Low levels of a sum of two powers, bounded by tangent power laws

In the continuum in three dimensions, H = −∇² + V(r) (ħ = 1, mass ½), with V(r) = r^(3/2) − 4/√r. A level (n,ℓ) has n radial nodes and angular momentum ℓ. Bound (0,0), (0,1), (1,0), (0,2), (1,1), (1,2), (2,1), (1,3) and (3,0), with errors relative to each level's kinetic energy.

Bounds are rounded outwards (lower ones down, upper ones up). Errors and gaps come from the printed numbers.

Here V′ = 2/r^(3/2) + 1.5√r is positive, and V″ = 3(0.25 − 1/r²)/√r. If V is a convex function of h(r), each tangent c + a h lies below V and bounds every level from below, by min–max. Concavity gives upper bounds. Any contact radius t is valid. The tables round the best t, and give the tangent's a and c, the level in the potential a h, and the bound that results. Errors are measured from the middle of the node count's intervals, in the last table.

For h = −1/r, rV″ + 2V′ = 1/r^(3/2) + 3.75√r is positive, so V is convex in h. Then a = √t (2 + 1.5t²) and c = 0.5(5t² − 4)/√t. The Coulomb levels give E ≥ c − 0.25a²/N², with N = n + ℓ + 1. This is best where t³V′ = t^(3/2) (2 + 1.5t²) equals 2N².
level | N | t | a | c | level of a h | lower | error
(0,0) | 1 | 0.78 | 2.572 | −0.542 | −1.654 | −2.20 | 40%
(0,1) | 2 | 1.39 | 5.775 | 2.401 | −2.084 | 0.31 | 28%
(1,0) | 2 | 1.39 | 5.775 | 2.401 | −2.084 | 0.31 | 67%
(0,2) | 3 | 1.85 | 9.703 | 4.820 | −2.615 | 2.20 | 22%
(1,1) | 3 | 1.85 | 9.703 | 4.820 | −2.615 | 2.20 | 54%
(1,2) | 4 | 2.2 | 13.735 | 6.809 | −2.948 | 3.86 | 46%
(2,1) | 4 | 2.2 | 13.735 | 6.809 | −2.948 | 3.86 | 67%
(1,3) | 5 | 2.6 | 19.575 | 9.241 | −3.832 | 5.40 | 39%
(3,0) | 4 | 2.2 | 13.735 | 6.809 | −2.948 | 3.86 | 83%

For h = r², rV″ − V′ = −5/r^(3/2) − 0.75√r is negative, so V is concave in h. Then a = (1/t² + 0.75)/√t and c = 0.25(t² − 20)/√t. The oscillator gives E ≤ c + M√a, with M = 4n + 2ℓ + 3. This is best where t³V′ = t^(3/2) (2 + 1.5t²) equals 0.5M².
level | M | t | a | c | level of a h | upper | error
(0,0) | 3 | 1.11 | 1.482 | −4.453 | 3.652 | −0.80 | 33%
(0,1) | 5 | 1.63 | 0.88225 | −3.3960 | 4.6964 | 1.31 | 14%
(1,0) | 7 | 2.1 | 0.6740 | −2.690 | 5.747 | 3.06 | 27%
(0,2) | 7 | 2.1 | 0.6740 | −2.690 | 5.747 | 3.06 | 8.0%
(1,1) | 9 | 2.4 | 0.5962 | −2.298 | 6.949 | 4.66 | 17%
(1,2) | 11 | 2.7 | 0.5399 | −1.934 | 8.083 | 6.15 | 12%
(2,1) | 13 | 3 | 0.49716 | −1.588 | 9.166 | 7.58 | 16%
(1,3) | 13 | 3 | 0.49716 | −1.588 | 9.166 | 7.58 | 9.5%
(3,0) | 15 | 3.3 | 0.46341 | −1.254 | 10.211 | 8.96 | 19%

For h = −1/√r, rV″ + 3V′/2 = 3√r is positive, so V is convex in h. Then a = 4 + 3t² and c = 4t^(3/2). By scaling, E ≥ c + ε a^(4/3), where ε is a node-count bound for −∇² − 1/√r.
level | ε | t | a | c | level of a h | lower | error
(0,0) | −0.43805 | 0.86 | 6.219 | 3.190 | −5.010 | −1.82 | 20%
(0,1) | −0.28662 | 1.45 | 10.308 | 6.984 | −6.430 | 0.55 | 18%
(1,0) | −0.26321 | 1.59 | 11.584 | 8.020 | −6.899 | 1.12 | 39%
(0,2) | −0.22151 | 1.9 | 14.83 | 10.476 | −8.071 | 2.40 | 15%
(1,1) | −0.20981 | 2 | 16.00 | 11.314 | −8.459 | 2.85 | 35%
(1,2) | −0.17682 | 2.4 | 21.280 | 14.872 | −10.427 | 4.44 | 31%
(2,1) | −0.16942 | 2.5 | 22.750 | 15.811 | −10.921 | 4.89 | 44%
(1,3) | −0.15424 | 2.7 | 25.870 | 17.746 | −11.801 | 5.94 | 27%
(3,0) | −0.16171 | 2.6 | 24.280 | 16.769 | −11.369 | 5.40 | 52%

For h = r^(3/2), rV″ − V′/2 = −4/r^(3/2) is negative, so V is concave in h. Then a = 4/(3t²) + 1 and c = −16/(3√t). By scaling, E ≤ c + ε a^(4/7), where ε is a node-count bound for −∇² + r^(3/2).
level | ε | t | a | c | level of a h | upper | error
(0,0) | 2.7081 | 1.07 | 2.1646 | −5.156 | 4.210 | −0.94 | 26%
(0,1) | 4.2509 | 1.6 | 1.521 | −4.216 | 5.402 | 1.19 | 9.0%
(1,0) | 5.5857 | 2 | 1.3333 | −3.771 | 6.584 | 2.82 | 19%
(0,2) | 5.7052 | 2 | 1.33333 | −3.771 | 6.725 | 2.96 | 4.5%
(1,1) | 6.9661 | 2.4 | 1.2315 | −3.443 | 7.846 | 4.41 | 10%
(1,2) | 8.3108 | 2.7 | 1.183 | −3.246 | 9.148 | 5.91 | 6.3%
(2,1) | 9.521 | 3 | 1.1481 | −3.079 | 10.303 | 7.23 | 8.6%
(1,3) | 9.6237 | 3 | 1.1481 | −3.079 | 10.414 | 7.34 | 4.2%
(3,0) | 10.732 | 3.2 | 1.13021 | −2.981 | 11.510 | 8.53 | 11%

A validated node count gives the true levels. They are shown with the gap between the best bounds above, the uncertified kinetic energy and mean radius, and the local power 1 + rV″/V′ there:
level | E between | envelope gap | ⟨T⟩ | ⟨r⟩ | power
(0,0) | −1.431 and −1.430 | 46% | 1.92 | 0.999 | 0.36
(0,1) | 0.978 and 0.979 | 27% | 2.36 | 1.55 | 0.79
(1,0) | 2.260 and 2.261 | 58% | 2.91 | 1.87 | 0.95
(0,2) | 2.829 and 2.830 | 19% | 2.89 | 1.98 | 0.99
(1,1) | 4.062 and 4.063 | 45% | 3.43 | 2.24 | 1.08
(1,2) | 5.662 and 5.663 | 37% | 3.96 | 2.58 | 1.17
(2,1) | 6.842 and 6.843 | 52% | 4.48 | 2.81 | 1.21
(1,3) | 7.152 and 7.153 | 31% | 4.49 | 2.89 | 1.22
(3,0) | 7.995 and 7.996 | 63% | 5.00 | 3.04 | 1.25

Of the eight steps between these levels in order of energy, the envelopes prove (0,0) < (0,1) and (1,1) < (1,2). Convexity in −1/r itself (Baumgartner–Grosse–Martin) puts (1,0) above (0,1), (1,1) above (0,2), (2,1) above (1,2) and (3,0) above (2,1), in fact by 1.3, 1.2, 1.2 and 1.2. Concavity in r² puts (1,0) below (0,2) and (2,1) below (1,3), in fact by 0.57 and 0.31.